The best order of 6 unequal ions in a linear harmonic trap

6 classical particles move on the x axis: 2 of kind A (charge q = 1, trap energy 0.5x² + 0.1x), 2 of kind B (charge q = 1, trap energy 0.5x² − 0.2x), 1 of kind C (charge q = 2, trap energy x²) and 1 of kind D (charge q = 4, trap energy 2x² − 0.4x). A pair at distance r adds qq′/r. Find the order in the ground state, and enclose its energy E₀.

Bounds, including the cost of other orders, are rounded outwards (lower ones down, upper ones up), and the closest rival's energy down and its slack up. Percentages come from the printed bounds.

In a fixed order each pair energy is convex in x′ − x, so it lies above its tangent at trial positions, a constant force qq′/r². The particles then decouple. With G the net force on one from the others and the linear term, minimizing kx²/2 − Gx, where k = q, gives E ≥ E_trial − Σ (kx − G)²/(2k) for that whole order. Take AACDBB at −2.63, −1.79, −0.84, 0.55, 1.81, 2.67. For each later particle, a row gives the distance, the pair energy and the force on that particle.
A₁ | 0.84, 1.19048, 1.417 | 1.79, 1.11732, 0.624 | 3.18, 1.25786, 0.396 | 4.44, 0.22523, 0.051 | 5.3, 0.18868, 0.036
A₂ | 0.95, 2.10526, 2.216 | 2.34, 1.7094, 0.731 | 3.6, 0.27778, 0.077 | 4.46, 0.22422, 0.05
C₃ | 1.39, 5.7554, 4.141 | 2.65, 0.75472, 0.285 | 3.51, 0.5698, 0.162
D₄ | 1.26, 3.1746, 2.52 | 2.12, 1.88679, 0.89
B₅ | 0.86, 1.16279, 1.352
particle | G | kx | slack
A₁ | −2.624 | −2.63 | 1.8×10⁻⁵
A₂ | −1.757 | −1.79 | 0.00054
C₃ | −1.748 | −1.68 | 0.0012
D₄ | 2.258 | 2.2 | 0.00042
B₅ | 1.781 | 1.81 | 0.00042
B₆ | 2.69 | 2.67 | 0.00020
The rows' pair energies sum to 3.97957 + 4.31666 + 7.07992 + 5.06139 + 1.16279, and the trap adds 10.01560. The minimum for AACDBB is therefore in [31.6131, 31.6160].

trial for AACDBB | lower | upper | gap/E₀
equal spacing 1.1 from −2.75, matched to the equilibrium | 25.9 | 32.5 | 21%
equilibrium rounded to 0.1 | 31.39 | 31.65 | 0.82%
equilibrium rounded to 0.01 | 31.6131 | 31.6160 | 0.0092%
equilibrium rounded to 0.001 | 31.615611 | 31.615636 | 7.9×10⁻⁵%

The closest rival, ACADBB, taken at −2.57, −1.49, −0.6, 0.56, 1.82, 2.68, has the unbalanced forces 0.001, −0.031, 0.046, 0.035, −0.047, 0.006, so it can't go below its energy less its slack, 31.815 − 0.003 = 31.812. Certifying all 180 orders at their equilibria, in interval arithmetic, took 0.3 s. The table has the lowest 14 and the highest two.
rank | order | spacings | E, at least
1 | AACDBB | 0.84, 0.94, 1.40, 1.26, 0.86 | 31.615632
2 | ACADBB | 1.08, 0.89, 1.16, 1.25, 0.86 | 31.815
3 | AADCBB | 0.87, 1.27, 1.36, 0.95, 0.84 | 31.988
4 | ACDABB | 1.11, 1.44, 1.14, 0.75, 0.83 | 32.128
5 | AACBDB | 0.83, 0.92, 0.87, 1.13, 1.44 | 32.141
6 | CAADBB | 0.93, 0.69, 1.14, 1.25, 0.86 | 32.238
7 | AADBCB | 0.87, 1.26, 1.14, 0.88, 1.08 | 32.320
8 | ACDBAB | 1.11, 1.44, 1.15, 0.71, 0.84 | 32.345
9 | AABCDB | 0.82, 0.72, 0.85, 1.37, 1.45 | 32.371
10 | ACABDB | 1.07, 0.86, 0.67, 1.11, 1.44 | 32.400
11 | AABDCB | 0.83, 0.75, 1.15, 1.41, 1.11 | 32.405
12 | CADABB | 0.97, 1.19, 1.13, 0.74, 0.83 | 32.487
13 | ACBDAB | 1.08, 0.91, 1.13, 1.21, 0.88 | 32.527
14 | ABACDB | 0.83, 0.69, 0.86, 1.37, 1.45 | 32.582
179 | DBABAC | 1.10, 0.61, 0.61, 0.62, 0.89 | 35.54
180 | DBBAAC | 1.10, 0.61, 0.59, 0.62, 0.90 | 35.72
The first equilibrium's energy is at most 31.615633. So 31.615632 ≤ E₀ ≤ 31.615633, and the ground state is AACDBB. Any other order costs at least 0.19 more, about 0.60% of E₀.